Anticommuting sets for a compass model in a field on an open chain of three sites

Each site has a spin ½ with Pauli matrices X, Y, Z, and a string is a product of these. Enclose the lowest eigenvalue E₀ of
  (a) H = −3X₁X₂ − 3Z₂Z₃ − Z₁ − Z₂ − Z₃
  (b) H = −3Z₁Z₂ − 3X₂X₃ − 2X₁ − X₂ − 2X₃
  (c) H = −3Z₁Z₂ − 3X₂X₃ − 2Y₁ − 2Y₂ − 2Y₃

Bounds are rounded outwards (lower ones down, upper ones up). Percentages come from the rounded numbers as printed.

(a) Giving each term its own lowest eigenvalue, E₀ ≥ −9. These terms anticommute:
  X₁X₂ with Z₂Z₃, Z₁, Z₂
A sum Σ aP of mutually anticommuting strings squares to Σ a², so it is at least −√(Σ a²). Splitting the terms into such groups,
  −3X₁X₂ − 3Z₂Z₃ ≥ −√(9 + 9) = −3√2
  −Z₁ − Z₂ − Z₃ ≥ −3 (term by term)
and E₀ ≥ −3 − 3√2 ≥ −7.2427.

Putting a = ⟨P⟩ gives Σ⟨P⟩² ≤ 1 on any such set. These inequalities can be added with weights, even where the sets overlap. The weighted sets
  1 × {X₁X₂, Z₁}
  1 × {X₁X₂, Z₂}
  1 × {Z₃}
  3 × {X₁X₂, Z₂Z₃}
add up to 5⟨X₁X₂⟩² + 3⟨Z₂Z₃⟩² + ⟨Z₁⟩² + ⟨Z₂⟩² + ⟨Z₃⟩² ≤ 6. By Cauchy–Schwarz, with each squared coupling divided by its coefficient in that sum,
  ⟨H⟩² ≤ 6·(9/5 + 9/3 + 1 + 1 + 1) = 234/5,
so E₀ ≥ −6.8411.

For an upper bound, take the state (unnormalized, with Z = 1 on ↑):
  4|↑↑↑⟩ + |↓↓↑⟩ on sites 1, 2 and 3, with ⟨Z₁⟩ = ⟨Z₂⟩ = ⟨Z₂Z₃⟩ = 15/17, ⟨Z₃⟩ = 1, ⟨X₁X₂⟩ = 8/17
This gives ⟨H⟩ = −3·(8/17) − 3·(15/17) − 15/17 − 15/17 − 1 = −116/17 ≤ −6.8235.

Hence −6.8411 ≤ E₀ ≤ −6.8235, a gap of 0.26% of the trial energy's depth below the spectrum's mean (at 0). Numerically (uncertified) E₀ ≈ −6.8310, so the lower bound has 57% of the slack. In the numerical ground state the sets have Σ⟨P⟩² ≈ 1.00, 1.00, 1.00, 1.00. Equality in the bound would need, among other things, ⟨Z₂Z₃⟩ ≈ 0.88 and ⟨Z₁⟩ ≈ 0.88, where that state has 0.86 and 0.86.

(b) Term by term, E₀ ≥ −11. These terms anticommute:
  Z₁Z₂ with X₂X₃, X₁, X₂
Grouping the terms,
  −3Z₁Z₂ − 3X₂X₃ ≥ −√(9 + 9) = −3√2
  −2X₁ − X₂ − 2X₃ ≥ −5 (term by term)
and E₀ ≥ −5 − 3√2 ≥ −9.2427.

The weighted sets
  2 × {Z₁Z₂, X₁}
  1 × {Z₁Z₂, X₂}
  2 × {X₃}
  3 × {Z₁Z₂, X₂X₃}
add up to 6⟨Z₁Z₂⟩² + 3⟨X₂X₃⟩² + 2⟨X₁⟩² + ⟨X₂⟩² + 2⟨X₃⟩² ≤ 8. By Cauchy–Schwarz,
  ⟨H⟩² ≤ 8·(9/6 + 9/3 + 4/2 + 1 + 4/2) = 76,
so E₀ ≥ −2√19 ≥ −8.7178.

For an upper bound, take these blocks side by side:
  5|↑↑⟩ + 3|↑↓⟩ + 3|↓↑⟩ + 5|↓↓⟩ on sites 1 and 2, with ⟨X₁⟩ = ⟨X₂⟩ = 15/17, ⟨Z₁Z₂⟩ = 8/17
  |↑⟩ + |↓⟩ on site 3, with ⟨X₃⟩ = 1
A term's mean is the product of its parts' means in the blocks. This gives ⟨H⟩ = −3·(8/17) − 3·(15/17) − 2·(15/17) − 15/17 − 2 = −148/17 ≤ −8.7058.

Hence −8.7178 ≤ E₀ ≤ −8.7058, a gap of 0.14% of the trial energy's depth below the spectrum's mean (at 0). Numerically E₀ ≈ −8.7082, so the lower bound has 80% of the slack. In the ground state the sets have Σ⟨P⟩² ≈ 1.00, 1.00, 1.00, 1.00. Equality in the bound would need, among other things, ⟨X₂X₃⟩ ≈ 0.92 and ⟨X₁⟩ ≈ 0.92, where that state has 0.89 and 0.89.

(c) Term by term, E₀ ≥ −12. These terms anticommute:
  Z₁Z₂ with X₂X₃, Y₁, Y₂
  X₂X₃ with Y₂, Y₃
Grouping the terms,
  −3Z₁Z₂ − 2Y₂ − 3X₂X₃ ≥ −√(9 + 4 + 9) = −√22
  −2Y₁ − 2Y₃ ≥ −4 (term by term)
and E₀ ≥ −4 − √22 ≥ −8.6905.

The weighted sets
  3 × {Z₁Z₂, Y₁}
  4 × {Z₁Z₂, X₂X₃, Y₂}
  3 × {X₂X₃, Y₃}
add up to 7⟨Z₁Z₂⟩² + 7⟨X₂X₃⟩² + 3⟨Y₁⟩² + 4⟨Y₂⟩² + 3⟨Y₃⟩² ≤ 10. By Cauchy–Schwarz,
  ⟨H⟩² ≤ 10·(9/7 + 9/7 + 4/3 + 4/4 + 4/3) = 1310/21,
so E₀ ≥ −7.8982.

For an upper bound, take the state:
  −3i|↑↑↑⟩ + 5|↑↑↓⟩ + 3|↑↓↑⟩ + i|↑↓↓⟩ + |↓↑↑⟩ + 3i|↓↑↓⟩ + 5i|↓↓↑⟩ − 3|↓↓↓⟩ on sites 1, 2 and 3, with ⟨Y₁⟩ = ⟨Y₃⟩ = 9/11, ⟨Y₂⟩ = 7/11, ⟨Z₁Z₂⟩ = ⟨X₂X₃⟩ = 6/11
This gives ⟨H⟩ = −3·(6/11) − 3·(6/11) − 2·(9/11) − 2·(7/11) − 2·(9/11) = −86/11 ≤ −7.8181.

Hence −7.8982 ≤ E₀ ≤ −7.8181, a gap of 1.0% of the trial energy's depth below the spectrum's mean (at 0). Numerically E₀ ≈ −7.8310, so the lower bound has 84% of the slack. In the ground state the sets have Σ⟨P⟩² ≈ 0.98, 1.00, 0.98. Equality in the bound would need, among other things, ⟨Z₁Z₂⟩ ≈ 0.54 and ⟨X₂X₃⟩ ≈ 0.54, where that state has 0.51 and 0.51.